Which of P, Q, G, T1 and T2 are needed: 8 electrons in 7 orbitals of the formamidinium ion

The formamidinium ion (CH₅N₂⁺, SMILES NC=[NH2+], with its heavy atoms numbered from the left). Bond lengths in Å: N1–C, C–N3 1.30. We keep 8 electrons in 7 localized RHF/6-31G orbitals, and freeze the other 16. Filled in the mean field: 1 = σ(N1–C), 2 = σ(C–N3), 3 = π(N1–C), 4 = π(C–N3). Empty: 5 = π*(N1–C–N3), 6 = σ*(N1–C), 7 = σ*(C–N3).

H = Σ h_pq E_pq + ½ Σ (pq|rs)(E_pq E_rs − δ_qr E_ps), where E_pq = a_p†a_q + b_p†b_q, and a and b annihilate up and down electrons. Our bounds are for this finite model, defined by these rounded integrals, with h_pq = h_qp, (pq|rs) = (qp|rs) = (rs|pq) and all others zero. Repulsion integrals under 15 were replaced by their mean field. All energies are in millihartree.
h11 = −4635, h22 = −4635, h33 = −3531, h44 = −3531, h55 = −3436, h66 = −3329, h77 = −3329, h12 = −109, h16 = 62, h17 = −101, h26 = 101, h27 = −62, h34 = −155, h35 = 111, h45 = 111, h67 = 44
(11|11) = 812, (11|22) = 412, (11|33) = 573, (11|44) = 313, (11|55) = 499, (11|66) = 726, (11|77) = 444, (22|22) = 812, (22|33) = 313, (22|44) = 573, (22|55) = 499, (22|66) = 444, (22|77) = 726, (33|33) = 576, (33|44) = 261, (33|55) = 416, (33|66) = 544, (33|77) = 329, (44|44) = 576, (44|55) = 416, (44|66) = 329, (44|77) = 544, (55|55) = 514, (55|66) = 512, (55|77) = 512, (66|66) = 706, (66|77) = 473, (77|77) = 706
(13|13) = 64, (15|15) = 23, (16|16) = 167, (17|17) = 18, (24|24) = 64, (25|25) = 23, (26|26) = 18, (27|27) = 167, (35|35) = 94, (36|36) = 28, (45|45) = 94, (47|47) = 28, (56|56) = 37, (57|57) = 37, (67|67) = 29
(11|16) = 48, (11|26) = −30, (11|27) = 90, (11|34) = 19, (11|35) = 31, (11|45) = −85, (22|16) = −90, (22|17) = 30, (22|27) = −48, (22|34) = 19, (22|35) = −85, (22|45) = 31, (33|16) = 94, (33|26) = −21, (33|27) = 49, (33|35) = 99, (33|45) = −62, (44|16) = −49, (44|17) = 21, (44|27) = −94, (44|35) = −62, (44|45) = 99, (55|16) = −51, (55|27) = 51, (55|34) = 24, (55|35) = −46, (55|45) = −46, (66|16) = 28, (66|26) = −20, (66|27) = 96, (66|34) = 19, (66|35) = 22, (66|45) = −85, (77|16) = −96, (77|17) = 20, (77|27) = −28, (77|34) = 19, (77|35) = −85, (77|45) = 22
(13|36) = 20, (13|56) = 38, (15|36) = 20, (15|56) = −16, (16|27) = −32, (16|34) = −25, (16|35) = 96, (16|45) = 15, (17|67) = −19, (24|47) = −20, (24|57) = −38, (25|47) = −20, (25|57) = 16, (26|67) = 19, (27|34) = 25, (27|35) = −15, (27|45) = −96, (34|35) = −23, (34|45) = −23

We want the energy E of the lowest singlet to within 1.5. In which order should the standard conditions be added, and which make others redundant? The variational 2-RDM (two-electron reduced density matrix) lower bound, or bootstrap, is a semidefinite program. Its unknowns are the one- and two-body moments (expectation values), and it minimizes ⟨H⟩ under conditions that the true state meets. The moments that it finds, the minimizer, need not be those of any state. They can be taken real, and averaged over spin rotations and the changes of orbitals' signs that leave H unchanged. They obey the sum rules ⟨N⟩ = 8, ⟨E_pq N⟩ = 8⟨E_pq⟩ and ⟨S²⟩ = 0, with ⟨b_p†a_q S₊⟩ = 0 since S₊ = Σ a_p†b_p annihilates a singlet. The usual conditions are ⟨O†O⟩ ≥ 0 for every O that removes two electrons (the P condition), adds two (Q) or moves one (G), and each splits into a singlet and a triplet block by the spin of O. We start with Q alone. We leave aside doublet T2, which is by far the largest block. At each step we try several further conditions, and keep the cheapest that meets the target, or else the cheapest that gains at least three quarters as much as the best.

For orbital 1, say, α1 = a1†a1, β1 = b1†b1, α1′ = 1 − α1, n1 = E11, m1 = 2 − n1, S1 is its spin, and z1, s1 and d1 project on zero, single and double occupation. A configuration lists the number of electrons in each orbital. The upper bound comes from a trial state, here the lowest singlet eigenvector, at −20433.619. Its main configurations, with their weights rounded down, are 2222000 95.5%, 2220200 0.78%, 2202200 0.78%, 1212110 0.70%, 2121101 0.70%, 0222020 0.32%. Numbers are computed in floating point unless they are called proved. Proved bounds are rounded outwards. Unproved energies and gains can be off by 1 in their last digit, as we round them so that they add up. Working uses the printed numbers, an expectation value given without working uses the unrounded moments, and a 0 may be a small number rounded.

Step 1. Q alone gives −22651.901, which leaves a gap of 2218.282. We show a few of the moments, rounded, in units of 10⁻³. We mostly pick ones that differ a lot from the trial state's, or that a test below depends on.
moment | meaning | trial state | minimizer
d6 | σ*(N1–C) doubly occupied | 4 | −1925
d7 | σ*(C–N3) doubly occupied | 4 | −1925
n5 | electrons in π*(N1–C–N3) | 55 | 2000
n6n7 | electrons in σ*(N1–C) times electrons in σ*(C–N3) | 1 | 6572
S6·S7 | spin correlation of σ*(N1–C) and σ*(C–N3) | 0 | −2141
E61 | an electron from σ(N1–C) to σ*(N1–C) | 14 | −431
E72 | an electron from σ(C–N3) to σ*(C–N3) | −14 | 431
Against the trial state, the minimizer changes the terms of H that move no electrons by −1943.91. Among the others, it saves most on moving an electron from σ(N1–C) to σ*(N1–C) (−196.16), then an electron from σ(C–N3) to σ*(C–N3) (−196.16).

To find the numbered tests, we scan thousands of simple inequalities at the minimizer, and pick a few that it breaks, favouring short ones with a large estimated gain.

(1) This tests a diagonal element of P on σ*(N1–C), with u = a6b6.
⟨u†u⟩ = ⟨α6β6⟩ = −1925, which is impossible. The trial state gives 3.7.

(2) An odd number of electrons in σ(C–N3), σ*(N1–C) and σ*(C–N3) leaves a net spin. With Y = m2 + n6 − n7 − 1 and T = S2 + S6 + S7, Y + 2Tz is odd, so its square is at least 1, and averaging over rotations gives 3Y² + 4T² ≥ 3.
⟨Y²⟩ = ⟨1 − m2 − n6 + 3 n7 + 2 z2 + 2 d6 + 2 d7 + 2 m2n6 − 2 m2n7 − 2 n6n7⟩ = 1000 − 75 − (−925) + 3(−925) + 2(0) + 2(−1925) + 2(−1925) + 2(−202) − 2(147) − 2(6572) = −22467
⟨T²⟩ = ⟨¾ s2 + ¾ s6 + ¾ s7 + 2 S2·S6 + 2 S2·S7 + 2 S6·S7⟩ = ¾(75) + ¾(2925) + ¾(2925) + 2(−53) + 2(0) + 2(−2141) ≈ 56
⟨3Y² + 4T² − 3⟩ = 3(−22467) + 4(56) − 3000 = −70177, which is impossible. The trial state gives 13.2.

Erdahl's T1 condition is ⟨O†O + OO†⟩ ≥ 0 for any sum O of products of three annihilators. The three-body terms cancel. T2 is like T1, but for products of a creator followed by two annihilators. Doublet or quartet limits O to that spin.
A condition's cost is its number of Lagrange multipliers: one for an equation or inequality, and r(r + 1)/2 for each spin block with r rows, which makes 3724 for P, Q and G. Its least eigenvalue is that of its matrix at the current minimizer, in the moments' units, with a row for each distinct product of operators. Its gain is the rise in the bound when we add it and solve again.
condition | cost | least eigenvalue | gain
singlet P | 406 | −1990 | 1740.195
triplet P | 231 | −500 | 1530.318
singlet G | 1225 | −5979 | 2203.113
triplet G | 1225 | −2990 | 2033.585
doublet T1 | 6328 | −1995 | 2171.596
quartet T1 | 630 | −500 | 1552.448
quartet T2 | 10878 | −2990 | 2170.947
We keep singlet P, and the gap falls to 478.087.

Step 2.
moment | meaning | trial state | minimizer
m3 | holes in π(N1–C) | 28 | 349
n5 | electrons in π*(N1–C–N3) | 55 | 698
m3n6 | holes in π(N1–C) times electrons in σ*(N1–C) | 9 | 449
E53 | an electron from π(N1–C) to π*(N1–C–N3) | −64 | −311
E74E57 | electrons from π(C–N3) to σ*(C–N3) and from σ*(C–N3) to π*(N1–C–N3) | −1 | 889
With K = n5 + n6 + n7 electrons excited, ⟨K(K − 1)⟩/⟨K⟩ would be 1 for double excitations alone. It is 1.00 in the trial state and 1.35 in the minimizer, whose excitations come in larger bunches.

(3) This tests the amplitude for moving an electron from π(C–N3) to π*(N1–C–N3) with the T2 operators u = b7†a4a7 and v = b7†a5a7, writing (u,v) for ⟨u†v + vu†⟩.
(u,u) = ⟨α4α7β7′ + α4′α7′β7⟩ = ⟨α7 − α4′α7 + α4′β7 − α7β7⟩ = 24 − 144 + 81 − 24 = −63, which is already impossible
(v,v) = ⟨α5α7β7′ + α5′α7′β7⟩ = ⟨β7 + α5α7 − α5β7 − α7β7⟩ = 24 + 19 − 24 − 24 = −5, which is already impossible
(u,v) = ⟨a5†a4α7 − a5†a4β7⟩ = −295 − (−146) = −149
For O = u + v, (O,O) = −63 + (−5) + 2(−149) = −366, which is impossible. The trial state gives 7.9.

(4) X = α1′ + α3′ − β6 takes integer values, so X(X − 1) ≥ 0.
⟨½X(X − 1)⟩ = ⟨β6 + α1′α3′ − α1′β6 − α3′β6⟩ = 24 + 4 − 24 − 81 = −77, which is impossible. The trial state gives 2.5.

condition | cost | least eigenvalue | gain
triplet P | 231 | −419 | 289.715
singlet G | 1225 | −1262 | 466.460
triplet G | 1225 | −220 | 297.321
doublet T1 | 6328 | −632 | 434.791
quartet T1 | 630 | −436 | 323.939
quartet T2 | 10878 | −647 | 435.227
We keep singlet G, and the gap falls to 11.627.

Step 3. The unit is now 10⁻⁴.
moment | meaning | trial state | minimizer
d6 | σ*(N1–C) doubly occupied | 37 | 77
n5 | electrons in π*(N1–C–N3) | 546 | 691
m1n7 | holes in σ(N1–C) times electrons in σ*(C–N3) | 7 | 137
n6n7 | electrons in σ*(N1–C) times electrons in σ*(C–N3) | 5 | 201
E61² | a pair from σ(N1–C) to σ*(N1–C) | −1154 | −1638
⟨K(K − 1)⟩/⟨K⟩ is 1.67, against 1.00 in the trial state.

(5) This tests a diagonal element of T1 on σ(N1–C), σ(C–N3) and σ*(C–N3), with u = b1a2a7.
(u,u) = ⟨β1α2α7 + β1′α2′α7′⟩ = ⟨α7 + β1′α2′ − β1′α7 − α2′α7⟩ = 79 + 4 − 45 − 88 = −50, which is impossible. The trial state gives 5.

(6) This tests the spins and occupations of σ(N1–C), π*(N1–C–N3) and σ*(N1–C) with the T2 operators u = b6†a5a6 and v = b1†a1a5.
(u,u) = ⟨α5α6β6′ + α5′α6′β6⟩ = ⟨β6 + α5α6 − α5β6 − α6β6⟩ = 79 + 18 − 44 − 77 = −24, which is already impossible
(v,v) = ⟨α1β1′α5 + α1′β1α5′⟩ = ⟨α1′ − α1′β1′ − α1′α5 + β1′α5⟩ = 88 − 71 − 26 + 45 = 36
(u,v) = ⟨a1†b6†b1a6⟩ = 43
For O = 3u − 2v, (O,O) = 9(−24) + 4(36) − 12(43) = −588, which is impossible. The trial state gives 8.2.

condition | cost | least eigenvalue | gain
triplet P | 231 | −10 | 0.365
triplet G | 1225 | −72 | 6.407
doublet T1 | 6328 | −64 | 9.599
quartet T1 | 630 | −34 | 4.266
quartet T2 | 10878 | −85 | 10.249
The last addition has cut the gain of triplet P from 289.715 to 0.365. We keep quartet T2, and the gap falls to 1.378.

That meets the target. Have later blocks made earlier ones redundant? We try without each, as long as one of P, Q and G stays whole to keep the moments bounded.
without | cost saved | gap
singlet P | 406 | 2.176
singlet G | 1225 | 42.860
quartet T2 | 10878 | 11.627
The target needs each of these.

T2′ extends T2 by letting each of its two squares add its own single annihilators, on any of the same orbitals, to O.
We are left with singlet Q, triplet Q, singlet P, singlet G and quartet T2, which cost 13146 and leave 1.378. For comparison, P, Q and G leave 5.220, and all nine blocks leave 1.012. Adding all of T2′ to those, at a cost of 74781, would leave 0.168.

For the conditions that we kept, the Lagrange multipliers write H as a constant plus terms with nonnegative expectation values (a sum-of-squares certificate, too long to print). Rounding them and the trial state, checking in exact arithmetic and rounding the result outwards proves −20434.997 ≤ E ≤ −20433.619.
Evaluating the certificate in the trial state shows where the remaining gap is, rounded so as to add up: 0.109 in singlet Q, 0.086 in singlet P, 0.613 in singlet G and 0.570 in quartet T2. The other condition has under 0.001.